Completing the square for LiHeH₆¹⁰⁺ as a hexagonal bipyramid

Nuclei 1–6 (charge 1) are at height z = 0, 0.5 from the z axis, at azimuths 0°, 60°, …, 300°; nucleus 7 (charge 2) is at (0,0,0.4); nucleus 8 (charge 3) is at (0,0,−0.4). They are held fixed. An electron in ℝ³, at distances r₁, …, r₈ from them, has H = −½Δ − 1/r₁ − … − 1/r₆ − 2/r₇ − 3/r₈ in atomic units. We bound its ground energy E from below by an inequality that holds point by point.

Bounds are rounded outwards (lower ones down, upper ones up), and the proved floor on W also leaves a small margin. Gaps, and the percentages of them closed, come from the printed numbers.

For any real vector field F, ‖∇ψ + Fψ‖² ≥ 0 shows that E is at least the infimum of W = V + ½div F − ½|F|², V being H's potential. With unit vectors uᵢ pointing away from the nuclei, div uᵢ = 2/rᵢ. So F = u₁ + u₂ + u₃ + u₄ + u₅ + u₆ + 2u₇ + 3u₈ cancels V exactly, but reaches |F| = 11 far away and proves only E ≥ −60.5.

The point group C₆v makes the sites within {1–6} equivalent. The distances are
site | to 1 | to 2 | to 3 | to 4 | to 5 | to 6 | to 7 | to 8
1 | 0 | 0.5 | 0.866 | 1 | 0.866 | 0.5 | 0.640 | 0.640
7 | 0.640 | 0.640 | 0.640 | 0.640 | 0.640 | 0.640 | 0 | 0.8
8 | 0.640 | 0.640 | 0.640 | 0.640 | 0.640 | 0.640 | 0.8 | 0

Keep those cusps but let F = Σ fᵢuᵢ weaken with tᵢ = rᵢ/(rᵢ + 0.6). Then V + ½div F = Σ [(fᵢ − Zᵢ)/rᵢ + ½uᵢ·∇fᵢ], Zᵢ being the charges. Tuning the coefficients, and then searching among round ones nearby, gives
f₁ = 1 − 2.9t₁ − 4.2t₁² + 0.6t₁(t₂+t₆) + 1.4t₁(t₃+t₅) − 1.1t₁t₄ + 1.7t₁t₇ + 0.6t₁t₈,
f₇ = 2 + 0.8t₇ − 1.9t₇² + 0.2t₇(t₁+t₂+t₃+t₄+t₅+t₆) + 2.3t₇t₈,
f₈ = 3 − 1.4t₈ − 1.3t₈² + 1.5t₈(t₁+t₂+t₃+t₄+t₅+t₆) − 2.4t₈t₇,
and the others by symmetry. Far away every t is 1, so Σ fᵢ = 6×(−0.9) + 4.4 + 6.9 = 5.9 and W = −17.405. At some nearer points, in floating point, with W from the two rounded columns before it:
point | all tᵢ | all fᵢ | V + ½div F | ½F² | W
centroid | 0.45 0.45 0.45 0.45 0.45 0.45 0.40 0.40 | −0.17 −0.17 −0.17 −0.17 −0.17 −0.17 2.60 3.48 | −17.325 | 0.389 | −17.714
midway 1–2 | 0.29 0.29 0.52 0.60 0.60 0.52 0.50 0.50 | 0.53 0.53 −0.44 −0.67 −0.67 −0.44 2.78 3.51 | −13.645 | 3.892 | −17.537
midway 1–8 | 0.35 0.44 0.54 0.56 0.54 0.44 0.52 0.35 | 0.35 −0.03 −0.45 −0.51 −0.45 −0.03 2.62 3.42 | −15.020 | 2.562 | −17.582
midway 1–7 | 0.35 0.44 0.54 0.56 0.54 0.44 0.35 0.52 | 0.29 −0.11 −0.55 −0.62 −0.55 −0.11 2.66 3.72 | −14.618 | 2.764 | −17.382
midway 1–3 | 0.42 0.29 0.42 0.52 0.56 0.52 0.44 0.44 | 0.01 0.48 0.01 −0.48 −0.52 −0.48 2.67 3.47 | −16.253 | 1.399 | −17.652
At a nucleus W stays finite, but can depend on the direction of approach: −15.52 ± 1.29 at 1, −15.31 ± 2.27 at 7 and −16.88 ± 0.66 at 8. The lowest value that a search finds is −17.849, at the distances 0.37, 0.52, 0.64, 0.64, 0.53, 0.38, 0.46, 0.39 from the nuclei. Points prove nothing between them, so interval arithmetic covers space, up to symmetry, with about 100000 boxes, and proves W ≥ −17.86 in all of them and beyond. Hence E ≥ −17.86.

W is concave in the coefficients, so tuning them is a convex problem. The proved floors below come from unrounded coefficients, tuned with a penalty on their size and a margin far away to spare boxes; the last column is the optimum without those, on sample points and uncertified. If ten million boxes give no proof, the penalty is raised, and the table counts only the last try. Gaps are measured from the top of −17.4252 ≤ E ≤ −17.4191, which 17 Sturmian shells give in 2.6 s.
terms in fᵢ | coefficients | E ≥ | gap/(−E) | boxes | time | optimum
tᵢ | 3 | −23.7 | 36% | 2000 | 0.7 s | −23.6
up to tᵢ² | 6 | −22.8 | 31% | 3000 | 0.6 s | −22.5
up to tᵢ⁴ | 12 | −18.9 | 8.5% | 500000 | 2.6 s | −18.8
up to tᵢ², tᵢtⱼ | 15 | −17.79 | 2.1% | 600000 | 9.0 s | −17.75
up to tᵢ³, tᵢtⱼ | 18 | −17.55 | 0.75% | 1000000 | 21 s | −17.54
up to tᵢ⁴, tᵢtⱼ, tᵢ²tⱼ, tᵢtⱼ² | 39 | −17.486 | 0.38% | 4000000 | 60 s | −17.439

From the optimum −22.5, two more powers of tᵢ close 73% of the gap, and the products tᵢtⱼ instead close 93%. Leaving out one product and its symmetric partners widens the fourth row's optimal gap by under a fifth for t₁t₂ (0.5 apart), t₁t₃ (0.866 apart), t₁t₄ (1 apart), t₁t₇ (0.640 apart), t₁t₈ (0.640 apart) or t₇t₈ (0.8 apart).